Ground-state positivity for an Ising model with transverse fields on some sites on a star with four arms

Each site has a spin ½ with Pauli matrices X, Y, Z, and a string is a product of these. Without a trial state, bound ⟨O⟩ from below in every ground state, for
  (a) H = 2Z₁Z₂ + 2Z₁Z₃ + 2Z₁Z₄ + 2Z₁Z₅ − 4X₁ − 2X₂ − X₄
    O = −Z₁Z₃
  (b) H = Z₁Z₂ + Z₁Z₃ + Z₁Z₄ + Z₁Z₅ − X₁
    O = −Z₁Z₅
  (c) H = −2Z₁Z₂ − 2Z₁Z₃ − 2Z₁Z₄ − 2Z₁Z₅ − 3X₁
    O = X₁
  (d) H = 3Z₁Z₂ + 3Z₁Z₃ + 3Z₁Z₄ + 3Z₁Z₅ − X₁ − 2X₂ − 4X₃
    O = X₃

Lower bounds are rounded down. Percentages come from the rounded numbers as printed.

(a) No operator A can lower a ground state's energy E₀, so ⟨A†[H, A]⟩ = ⟨A†(H − E₀)A⟩ ≥ 0. Write Re for the Hermitian part. Squares have nonnegative means in any state. Take
  A₁ = 7X₃ − 3iZ₁Y₃
    [H, A₁] = 28iZ₁Y₃ − 12X₃ + 24Y₁Y₃
    Re(A₁†[H, A₁]) = −168 − 232Z₁Z₃ + 72X₁
  A₂ = 9Z₁Z₃ + 5X₁ − 10iY₁Z₃
    A₂†A₂ = 206 − 180X₁ + 100Z₁Z₃
Let W = 5Re(A₁†[H, A₁]) + 2A₂†A₂, and compare it with O term by term:
operator | coefficient in W | in 960·O
Z₁Z₃ | 5·(−232) + 2·100 = −960 | −960
X₁ | 5·72 + 2·(−180) = 0 | 0
1 | 5·(−168) + 2·206 = −428 | 0
So 960·O = W + 428. As ⟨W⟩ ≥ 0, ⟨O⟩ ≥ 107/240 ≥ 0.4458.

Numerically (uncertified) the least mean is 0.846, of which the bound proves 53%.

(b) Take
  A₁ = 4X₅ − 3iZ₁Y₅
    [H, A₁] = 8iZ₁Y₅ − 6X₅ + 6Y₁Y₅
    Re(A₁†[H, A₁]) = −48 − 50Z₁Z₅ + 18X₁
  A₂ = 2 − 3X₁ + 2iY₁Z₅
    A₂†A₂ = 17 − 12X₁ + 12Z₁Z₅
Let W = 2Re(A₁†[H, A₁]) + 3A₂†A₂:
operator | in W | in 64·O
Z₁Z₅ | 2·(−50) + 3·12 = −64 | −64
X₁ | 2·18 + 3·(−12) = 0 | 0
1 | 2·(−48) + 3·17 = −45 | 0
So 64·O = W + 45. Thus ⟨O⟩ ≥ 45/64 ≥ 0.7031.

Numerically the least mean is 0.970, of which the bound proves 72%.

(c) Take
  A₁ = Y₁ + 3iZ₁
    [H, A₁] = 4iX₁Z₂ + 4iX₁Z₃ + 4iX₁Z₄ + 4iX₁Z₅ − 6iZ₁ − 18Y₁
    Re(A₁†[H, A₁]) = −36 + 4Z₁Z₂ + 4Z₁Z₃ + 4Z₁Z₄ + 4Z₁Z₅ + 60X₁
Let W = Re(A₁†[H, A₁]):
operator | in W | in 60·O
X₁ | 60 | 60
Z₁Z₂ | 4 | 0
Z₁Z₃ | 4 | 0
Z₁Z₄ | 4 | 0
Z₁Z₅ | 4 | 0
1 | −36 | 0
So 60·O = W + 36 − 4Z₁Z₂ − 4Z₁Z₃ − 4Z₁Z₄ − 4Z₁Z₅. As ⟨W⟩ ≥ 0 and no string's mean exceeds 1 in size, ⟨O⟩ ≥ (36 − 4 − 4 − 4 − 4)/60 = 1/3 ≥ 0.3333.

Numerically the least mean is 0.351, of which the bound proves 95%.

(d) A commutator with H has mean 0 in any eigenstate. Take
  A₁ = 4Z₃ − 3iY₃ − Z₁
    [H, A₁] = −18Z₁X₃ − 24Z₃ − 2iY₁ + 32iY₃
    Re(A₁†[H, A₁]) = −192 − 30Z₁Z₃ + 2X₁ + 218X₃ + 6Y₁Y₃
  i[H, Z₁Y₃]/2 = 3X₃ − Y₁Y₃ + 4Z₁Z₃, whose mean is 0
Let W = 2Re(A₁†[H, A₁]) + 15(i[H, Z₁Y₃]/2):
operator | in W | in 481·O
X₃ | 2·218 + 15·3 = 481 | 481
Z₁Z₃ | 2·(−30) + 15·4 = 0 | 0
X₁ | 2·2 = 4 | 0
Y₁Y₃ | 2·6 + 15·(−1) = −3 | 0
1 | 2·(−192) = −384 | 0
So 481·O = W + 384 − 4X₁ + 3Y₁Y₃. Thus ⟨O⟩ ≥ (384 − 4 − 3)/481 = 29/37 ≥ 0.7837.

Numerically the least mean is 0.802, of which the bound proves 98%.